Bounds on the spread of a π₃ hole in 2,2′-bithiophene

2,2′-Bithiophene, C₈H₆S₂, has the SMILES c1csc(-c2cccs2)c1, whose order numbers its heavy atoms. It is held planar, with these (y, z) in Å and their images under (y, z) → (−y, −z): C1 (0.79, 2.93), C2 (−0.57, 3.13), S3 (−1.41, 1.66), C4 (0.02, 0.72), C6 (−1.13, −1.55). Hydrogens lie on the outer bisectors, with C–H = 1.09 Å. Ĥ is the Coulomb Hamiltonian of 8 of its 12 valence π electrons (78 electrons in all are frozen) in 8 orbitals: π₃² π₄² π₅² π₆² of Hartree–Fock (RHF) in 6-31G, and the 4 virtual π combinations closest to the STO-3G space. Its rounded integrals define a finite-basis problem, not the continuum one. Energies are in eV, with totals counted from E(RHF) = −1101.212 Eh. The Fock levels are π₃ −10.45 (20% each on C2 and C8), π₄ −9.73 (26% each on S3 and S9), π₅ −9.52 (26% each on S3 and S9), π₆ −7.63 (18% each on C2 and C8), π₇ 3.95, π₈ 6.93 (18% each on C2 and C8), π₉ 8.82 (22% each on C1 and C7) and π₁₀ 10.44 (20% each on C4 and C5). Percentages are uncertified weights of orbitals on atoms and, below, of vectors in excitations i → a of the RHF determinant (only the largest are listed).

ψ is the lowest of 900 ¹Ag states (in C₂h). An electron is suddenly removed from π₃. Bound the probability F(t) that the ion is left less than t above ψ, from k Lanczos steps on the normalized hole state. Their diagonal and off-diagonal elements a_k and b_k are fixed by its first 2k energy moments (ψ comes from an untimed, verified diagonalization). Bounds are rounded outwards. Widths are taken from the printed bounds; other table entries, intermediate steps and diagnostics use unrounded values.

The π₃ spin orbital has occupation 0.9782, and its hole spreads over 1176 ²Au states with mean a₁ = 10.861, against Koopmans' 10.45. The variance, b₁² = 1.764², is 24% π₆² → π₇, 16% π₃ π₆ → π₁₀ and 8.8% π₄ π₅ → π₈. By Cantelli, F(7) ≤ 1.764²/(1.764² + 3.861²) ≈ 0.173 and F(19) ≥ 8.139²/(1.764² + 8.139²) ≈ 0.955.

With a₂ = 19.941 and b₂ = 5.107, the orthonormal polynomials at t = 13 are p₁ = 2.139/1.764 = 1.2126 and p₂ = (−6.941×1.2126 − 1.764)/5.107 = −1.9935. So a line at 13 can hold at most 1/(1 + 1.2126² + 1.9935²) ≈ 0.156. It does so when the Lanczos matrix is extended to 3×3 with the diagonal element 13 − 5.107×1.2126/(−1.9935) ≈ 16.1, which gives the rounded weights 0.8319 at 10.3, 0.1552 at 13 and 0.0129 at 23.6. By the Chebyshev–Markov–Stieltjes inequalities, its weight below t, without and with that line, encloses the true one: F(13) is in [0.831, 0.988]. No gap is needed.

The chain goes on with (a, b) = (23.3, 8.8), (30.8, 11.1), …, and 32 steps take 16 ms. The table bounds F(t), and its last row the most that any cell of a fine partition of the energy axis can hold:
t | k = 1 | k = 2 | k = 4 | k = 8 | k = 16 | k = 32
7 | [0, 0.173] | [0, 0.031] | [0, 0.004] | [0, 0.001] | [0, 0.001] | [0, 0.001]
9 | [0, 0.474] | [0, 0.174] | [0, 0.042] | [0, 0.006] | [0, 0.002] | [0, 0.001]
10 | [0, 0.808] | [0, 0.624] | [0, 0.398] | [0, 0.174] | [0.006, 0.054] | [0.013, 0.014]
11 | [0.006, 1] | [0.175, 0.982] | [0.503, 0.957] | [0.718, 0.925] | [0.872, 0.896] | [0.890, 0.891]
12 | [0.293, 1] | [0.675, 0.985] | [0.816, 0.967] | [0.845, 0.953] | [0.887, 0.904] | [0.890, 0.891]
13 | [0.595, 1] | [0.831, 0.988] | [0.878, 0.976] | [0.883, 0.973] | [0.891, 0.968] | [0.963, 0.964]
15 | [0.846, 1] | [0.916, 0.992] | [0.921, 0.990] | [0.942, 0.984] | [0.963, 0.975] | [0.969, 0.970]
19 | [0.955, 1] | [0.957, 1] | [0.970, 0.997] | [0.974, 0.995] | [0.979, 0.991] | [0.982, 0.988]
any one line | ≤ 1 | ≤ 0.98 | ≤ 0.94 | ≤ 0.90 | ≤ 0.89 | ≤ 0.88

Diagonalization (uncertified) finds the main lines 0.013 at 9.40 (87% π₅ hole), 0.88 at 10.39 (83% π₃ hole), 0.073 at 12.94 (69% π₆² → π₇) and 0.0095 at 16.26 (35% π₅ π₆ → π₈). By k = 32, at least 12% of the π₃ hole is provably outside its strongest line.

For each hole, the same bounds on F at a window's two ends bound the weight in it:
hole | occupation | a₁ | b₁ | k | heaviest Ritz line | window | weight in it
π₃ | 0.978 | 10.86 | 1.76 | 32 | 0.878 at 10.39 | 8 to 12 | [0.890, 0.891]
π₄ | 0.987 | 10.01 | 1.72 | 32 | 0.950 at 9.64 | 8 to 12 | [0.949, 0.950]
π₅ | 0.988 | 9.78 | 1.75 | 32 | 0.936 at 9.40 | 7 to 11 | [0.952, 0.953]
π₆ | 0.965 | 8.24 | 2.11 | 32 | 0.958 at 7.82 | 6 to 10 | [0.958, 0.959]